A lower bound from overlapping impurity models for an open chain of 9 sites in the Hubbard model

The nine sites have one orbital each, and the eight bonds are 1–2–…–9. The Hamiltonian is H = −t Σ hᵢⱼ + U Σ nᵢ↑nᵢ↓, where hᵢⱼ = Σσ (c†ᵢσ cⱼσ + h.c.) hops along a bond. Here t = 1 and U = 4, so energies are in units of t.

We bound E₀, the lowest energy of this finite lattice model with nine electrons, by writing H as small impurity models plus free electrons.

Bounds are rounded outwards (lower ones down, upper ones up). Gaps and their percentages come from the printed numbers.

The one-electron levels are ±1.902, ±1.618, ±1.176, ±0.618 and 0, so nine free electrons leave an open shell, with one in the orbital at 0. The best determinant found gives −3.779 and a Lanczos vector of spin 1/2 over 15,876 determinants gives E₀ ≤ −4.742. The difference, 0.963, serves as the correlation energy.

Let P be the spin-summed density matrix of free electrons at a temperature τ. For τ = 2, the best of seven tried for single sites, the chemical potential is 0.00 and the occupations, each rounded from its full value, are 1.44, 1.38, 1.29, 1.15, 1.00, 0.85, 0.71, 0.62 and 0.56. In P, site i is tied to just one other orbital, its bath fᵢ ∝ Σ Pᵢⱼcⱼ over j ≠ i. Since 4n↑n↓ = 2(n − 1)² + 2(n − 1), we take from H, for each site, the two-orbital piece 2(nᵢ − 1)² − vΣσ(c†ᵢσfᵢσ + h.c.), with fᵢ normalized. What remains has no interaction, and the lowest energies of all the parts add up to a lower bound, although the fᵢ overlap. A piece's lowest energy is 1 − √(1 + 4v²). Below, fᵢ is row i of 100P, rounded and without its smallest entries, for the first of the equivalent sites; v is tuned; and the slack is the piece's mean in the symmetry-averaged trial state less its bound.

sites | fᵢ ∝ | v | energy ≥ | slack
1, 9 | 24c₂ | 0.46 | −0.3589 | 0.068
2, 8 | 24c₁ + 24c₃ | 0.76 | −0.8195 | 0.125
3, 7 | 24c₂ + 24c₄ | 0.65 | −0.6402 | 0.166
4, 6 | 24c₃ + 24c₅ | 0.76 | −0.8195 | 0.157
5 | 24c₄ + 24c₆ | 0.65 | −0.6402 | 0.163

The 9 pieces add up to at least −5.9164. H's one-body matrix less theirs has eigenvalues e = ±0.0056, ±0.0047, ±0.0033, ±0.0017 and 0, and the remainder is Σ e(n − 1) over those orbitals. With 9 electrons Σ e(n − 1) is at least −0.031, so E₀ ≥ −0.031 − 5.9164 = −5.9474. The 9 pieces' slacks add up to 1.195, which is 99% of the 1.2054 between this and the upper bound.

With P unrounded, τ sets how far the baths reach. A piece can also be a bond with its baths (orthogonalized to it and each other), any one-body terms and tuned shares of U. Each bound is found and verified in about 0.08 s for sites and 0.2 s for bonds, and gaps are shares of the correlation energy.

τ | neighbours' share of Σ Pᵢⱼ², i ≠ j | E₀ ≥ from 9 sites | gap | E₀ ≥ from 8 bonds | gap
0.1 | 91% | −6.775 | 211% | −5.796 | 109%
0.2 | 92% | −6.663 | 199% | −5.723 | 102%
0.3 | 95% | −6.470 | 179% | −5.579 | 87%
0.5 | 98% | −6.170 | 148% | −5.298 | 58%
0.7 | 99% | −6.032 | 134% | −5.123 | 40%
1 | 99.7% | −5.961 | 127% | −5.042 | 31%
2 | >99.9% | −5.938 | 124% | −5.143 | 42%

At τ = 1, the 7 connected triples with their baths (up to six orbitals, 6.5 s) give E₀ ≥ −4.883, a gap of 15%. Without baths, the bounds and gaps are −10.628 (611%) for sites, −8.219 (361%) for bonds, −5.505 (79%) for triples and −5.150 (42%) for connected sets of four. At best, −4.883 ≤ E₀ ≤ −4.742. At other U, the best of those temperatures give:

U | best determinant | E₀ ≤ | τ | E₀ ≥ from sites | gap | τ | E₀ ≥ from bonds | gap
0.5 | −9.5303 | −9.5728 | 0.1 | −9.8131 | 565% | 0.2 | −9.6661 | 220%
1 | −8.442 | −8.610 | 0.2 | −9.084 | 282% | 0.5 | −8.796 | 111%
2 | −6.386 | −6.971 | 0.5 | −7.858 | 152% | 0.7 | −7.247 | 47%
8 | −1.972 | −2.709 | 2 | −3.710 | 136% | 2 | −2.914 | 28%